Cutting the dianion of calicene into fragments: lower bounds in the extended Hubbard model

The neutral parent is C₈H₆, with the SMILES C1=CC(=C2C=C2)C=C1. Its eight carbons, numbered in that order, have one π orbital each, and the nine bonds are 1–2–3–4–5–6, 7–8, 1–8, 3–7 and 4–6. The Hamiltonian is H = −Σ tᵢⱼhᵢⱼ + U Σ nᵢ↑nᵢ↓ + V Σ (nᵢ − 1)(nⱼ − 1), where hᵢⱼ = Σσ (c†ᵢσ cⱼσ + h.c.) hops along a bond. The hopping tᵢⱼ is 1.1 on 1–2, 3–4, 5–6 and 7–8, and 0.9 on the other bonds, with U = 12 and V = 1.5 on the bonds.

We bound E₀, the lowest energy of this finite lattice model with 10 π electrons, using interacting pieces of at most six atoms.

Bounds are rounded outwards (lower ones down, upper ones up). Gaps and percentages come from the printed numbers.

From above, the best determinant found, which breaks spin symmetry with |n↑ − n↓| up to 0.96, gives 19.895 and a Lanczos vector of spin 1 over 3136 determinants gives E₀ ≤ 18.774, with a hopping energy of −6.38. For a lower bound, put xᵢ = nᵢ − 1 and qᵢ = xᵢ²/2. Since Σxᵢ = 2, the on-site terms equal 12Σqᵢ + 12, and any multiple μ(Σxᵢ − 2) can be subtracted. If H is cut into pieces, E₀ is at least the sum of their lowest eigenvalues, each taken over all electron numbers N and spins S (Anderson's bound).

Start with the stars (an atom and its neighbours). A piece that lies inside a larger one is dropped. Each term is shared equally among those of the six pieces that contain it. Here μ = 4.8, which leaves a constant of 21.6. Like pieces share a row.

piece | how many | N, S | energy ≥
−0.55h₁₂ − 0.45h₂₃ + 4(q₁ + q₂) + 3q₃ − 1.6(x₁ + x₂) − 1.2x₃ + 0.75(x₁x₂ + x₂x₃) | 2 | 4, 0 | −0.574
−0.55h₁₂ − 0.45h₁₈ + 4(q₁ + q₂ + q₈) − 1.6(x₁ + x₂ + x₈) + 0.75(x₁x₂ + x₁x₈) | 2 | 4, 0 | −0.531
−0.45(h₂₃ + h₃₇) − 0.55h₃₄ + 4(q₂ + q₇) + 3q₃ + 6q₄ − 1.6(x₂ + x₇) − 1.2x₃ − 2.4x₄ + 0.75(x₂x₃ + x₃x₄ + x₃x₇) | 1 | 5, 1/2 | −0.705
−0.55h₃₄ − 0.9(h₄₅ + h₄₆) − 1.1h₅₆ + 3q₃ + 6q₄ + 12(q₅ + q₆) − 1.2x₃ − 2.4x₄ − 4.8(x₅ + x₆) + 0.75x₃x₄ + 1.5(x₄x₅ + x₄x₆ + x₅x₆) | 1 | 5, 1/2 | −1.351

So E₀ ≥ 21.6 − 2×0.574 − 2×0.531 − 0.705 − 1.351 = 17.334. The pieces' ground states disagree: ⟨h₂₃⟩ is 0.77 in {2, 3, 4, 7} but 1.12 in {1, 2, 3} (the symmetry-averaged trial state has 0.72), and ⟨q₂⟩ is 0.104 in {2, 3, 4, 7} but 0.194 in {1, 2, 3} (the trial state has 0.122). Moving a little of a term to the piece where it contributes the higher energy raises the sum.

The next table tunes the shares, then adds a free-electron piece that spans the whole graph (its minimum is −Σ|one-electron levels|), and then lets overlapping pieces trade terms Sᵢ·Sⱼ, xᵢxⱼ and longer hops that cancel in the sum. Each entry has its own tuned μ.

pieces | how many | atoms in each | equal | tuned | free piece | trades | gap/hopping energy | seconds
bonds | 9 | 2 | 15.350 | 15.559 | 16.364 | 16.364 | 38% | 1.1
stars | 6 | 3–4 | 17.412 | 18.035 | 18.035 | 18.062 | 11% | 2.3
connected triples | 10 | 3 | 16.641 | 17.580 | 17.580 | 17.732 | 16% | 2.2
connected sets of four | 13 | 4 | 16.815 | 18.194 | 18.194 | 18.309 | 7.3% | 6.2
bonds with all their neighbours | 6 | 4–6 | 17.812 | 18.476 | 18.476 | 18.595 | 2.8% | 10

For the bonds with all their neighbours, the three steps remove 69%, 0% and 12% of the equal shares' gap.

Here is a whole certificate on the bonds with all their neighbours, with the shares from the column “tuned” rounded. Here μ = 4.99, which leaves a constant of 21.98. Copies are images under the symmetries of H. A piece's slack is its mean in the symmetry-averaged trial state less its bound.

piece | copies | N, S | energy ≥ | slack
−0.16h₁₂ − 0.22h₂₃ − 0.09h₃₄ − 0.11h₃₇ + 1.66q₁ + 3.23q₂ + 1.68q₃ + 0.21q₄ + 0.41q₇ − 0.83x₁ − 1.43x₂ − 0.64x₃ − 0.12x₄ − 0.19x₇ + 0.98x₁x₂ + 0.24x₂x₃ + 0.11x₃x₄ + 0.12x₃x₇ | 2 | 7, 1/2 | −0.287 | 0.044
−0.08h₁₂ − 0.05(h₁₈ + h₂₃) + 1.15q₁ + 1.17q₂ + 0.04q₃ + 0.16q₈ − 0.52x₁ − 0.5x₂ + 0.01x₃ − 0.05x₈ + 0.54x₁x₂ − 0.09x₂x₃ | 2 | 4, 0 | −0.080 | 0.012
−0.86(h₁₂ + h₇₈) − 0.8h₁₈ + 9.03(q₁ + q₈) + 4.1(q₂ + q₇) − 3.59(x₁ + x₈) − 1.41(x₂ + x₇) − 0.02(x₁x₂ + x₇x₈) + 1.5x₁x₈ | 1 | 5, 1/2 | −1.044 | 0.075
−0.52(h₂₃ + h₃₇) − 0.92h₃₄ − 0.9(h₄₅ + h₄₆) − 1.1h₅₆ + 3.09(q₂ + q₇) + 8.56q₃ + 11.58q₄ + 12(q₅ + q₆) − 1.46(x₂ + x₇) − 3.73x₃ − 4.75x₄ − 4.99(x₅ + x₆) + 1.23(x₂x₃ + x₃x₇) + 1.28x₃x₄ + 1.5(x₄x₅ + x₄x₆ + x₅x₆) | 1 | 7, 3/2 | −1.741 | 0.126

So E₀ ≥ 21.98 − 2×0.287 − 2×0.080 − 1.044 − 1.741 = 18.461. The slacks of all copies add up to 0.313, which is this certificate's gap, and 40% of that lies in the piece on {2, 3, 4, 5, 6, 7}. The best entry in the table of all the cuts gives 18.595 ≤ E₀ ≤ 18.774.